Five pairs in 10 levels of a triaxial oscillator, with constant pairing

A grain has 10 twofold levels at ε₁, …, ε₁₀ = 0, 1.1, 2.2, 3.9, 5.1, 5.6, 6.8, 7.9, 7.9, 9. With b_i† creating a pair in level i and n_i = b_i†b_i = 0 or 1, H = Σ 2ε_i n_i − Σ G_ij b_i†b_j, where G_ij = 0.5 for all i and j. Bound the lowest energy E of 10 electrons that are all paired (252 states).

Bounds are rounded outwards (lower ones down, upper ones up). Gaps come from the printed numbers.

The best single filling of five levels gives E ≤ 24.6 − 2.5 = 22.1. Second-order perturbation theory lowers that by 0.5²/1 + 0.5²/3.4 + 0.5²/3.4 + 0.5²/5.6 + … (25 terms) ≈ 0.963, to 21.137, which the bounds below show to be over E. ⟨H⟩ is linear in the positive matrix P_ij = ⟨b_i†b_j⟩ of trace 5, and a single pair's energies are ≥ −1.02, 1.57, 3.88, 7.18, …, so E ≥ 5·(−1.02) = −5.10. Yang's cap of 5·6/10 = 3 on P's eigenvalues gives E ≥ 3·(−1.02) + 2·1.57 ≥ 0.08.

Projected BCS gives E ≤ 20.282 and diagonalization gives E ≤ 20.226, a gain of 1.874 on the single filling, and gaps are shares of that. Minimizing ⟨H⟩ under more and more conditions that every state obeys (⪰ 0 marks a Gram matrix) gives lower bounds:
(1) P ⪰ 0, ⟨n_i⟩ ≤ 1 and Σ⟨n_i⟩ = 5 (55 moments, 20 ms): E ≥ 6.781, gap 717%. This optimum has |P(1,2)| = 1.00, above √((1 − ⟨n₁⟩)(1 − ⟨n₂⟩)) = √((1 − 1.00)(1 − 1.00)), which (2) forbids.
(2) Holes, ⟨b_i b_j†⟩ ⪰ 0 (55 moments, 20 ms): E ≥ 19.461, gap 41%.
(3) Positive density matrices for all 45 sets of two levels (100 moments, 0.1 s): E ≥ 19.461, no gain to these digits.
(4) ⟨n_i n_j⟩ ⪰ 0 and Σ_j ⟨n_i n_j⟩ = 5⟨n_i⟩ (100 moments, 0.1 s): E ≥ 20.130, gap 5.1%. This optimum violates (5), with the eigenvalue −0.012 at k = 6.
(5) The 20 matrices ⟨m b_i†b_j + (1 − m) b_j b_i†⟩ ⪰ 0, with m = n_k or 1 − n_k and i, j ≠ k (100 moments, 0.2 s): E ≥ 20.131, gap 5.1%.
(6) Both halves of (5) separately, with Σ_(k≠i,j) ⟨n_k b_i†b_j⟩ = 4 P_ij for i ≠ j (460 moments, 0.3 s): E ≥ 20.146, gap 4.3%.
At (5), dropping (2) gives 20.053, (3) gives 19.567 and (4) gives 19.895.

Some of the moments at some of these optima (uncertified), beside the trial states':
optimum | (1) | (2) | (4) | (6) | projected BCS | diagonalization
⟨n₁⟩ | 1.00 | 0.96 | 0.98 | 0.98 | 0.98 | 0.98
⟨n₂⟩ | 1.00 | 0.93 | 0.97 | 0.97 | 0.97 | 0.97
⟨n₃⟩ | 1.00 | 0.88 | 0.95 | 0.95 | 0.95 | 0.95
⟨n₄⟩ | 1.00 | 0.62 | 0.87 | 0.87 | 0.87 | 0.88
⟨n₅⟩ | 0.37 | 0.53 | 0.63 | 0.64 | 0.64 | 0.64
⟨n₆⟩ | 0.26 | 0.47 | 0.33 | 0.33 | 0.32 | 0.33
⟨n₇⟩ | 0.14 | 0.28 | 0.11 | 0.11 | 0.11 | 0.11
⟨n₈⟩ | 0.09 | 0.13 | 0.06 | 0.06 | 0.06 | 0.06
⟨n₉⟩ | 0.09 | 0.13 | 0.06 | 0.06 | 0.06 | 0.06
⟨n₁₀⟩ | 0.06 | 0.07 | 0.04 | 0.04 | 0.04 | 0.03
P(5,1) | 0.61 | 0.14 | 0.07 | 0.08 | 0.08 | 0.07
P(5,4) | 0.61 | 0.42 | 0.16 | 0.17 | 0.19 | 0.18
P(5,6) | 0.31 | 0.50 | 0.41 | 0.39 | 0.34 | 0.36
P(5,7) | 0.22 | 0.37 | 0.22 | 0.22 | 0.22 | 0.21
P(5,10) | 0.15 | 0.18 | 0.11 | 0.11 | 0.12 | 0.12
P's top eigenvalue | 5.00 | 2.42 | 1.60 | 1.60 | 1.57 | 1.57

In all, E is 20.146 to 20.226, with the lower bound from step (6), whose own certificate isn't printed. Other sectors are bounded by separate runs of step (6) and of the trial states. A single electron added to level 6 blocks it and brings ε = 5.6, for an energy of 26.767 to 26.793, while 5 pairs have 20.146 to 20.226 and 6 have 31.098 to 31.172. The first minus the mean of the other two, an odd–even difference, is 1.068 to 1.171, so an unpaired electron in this level costs energy.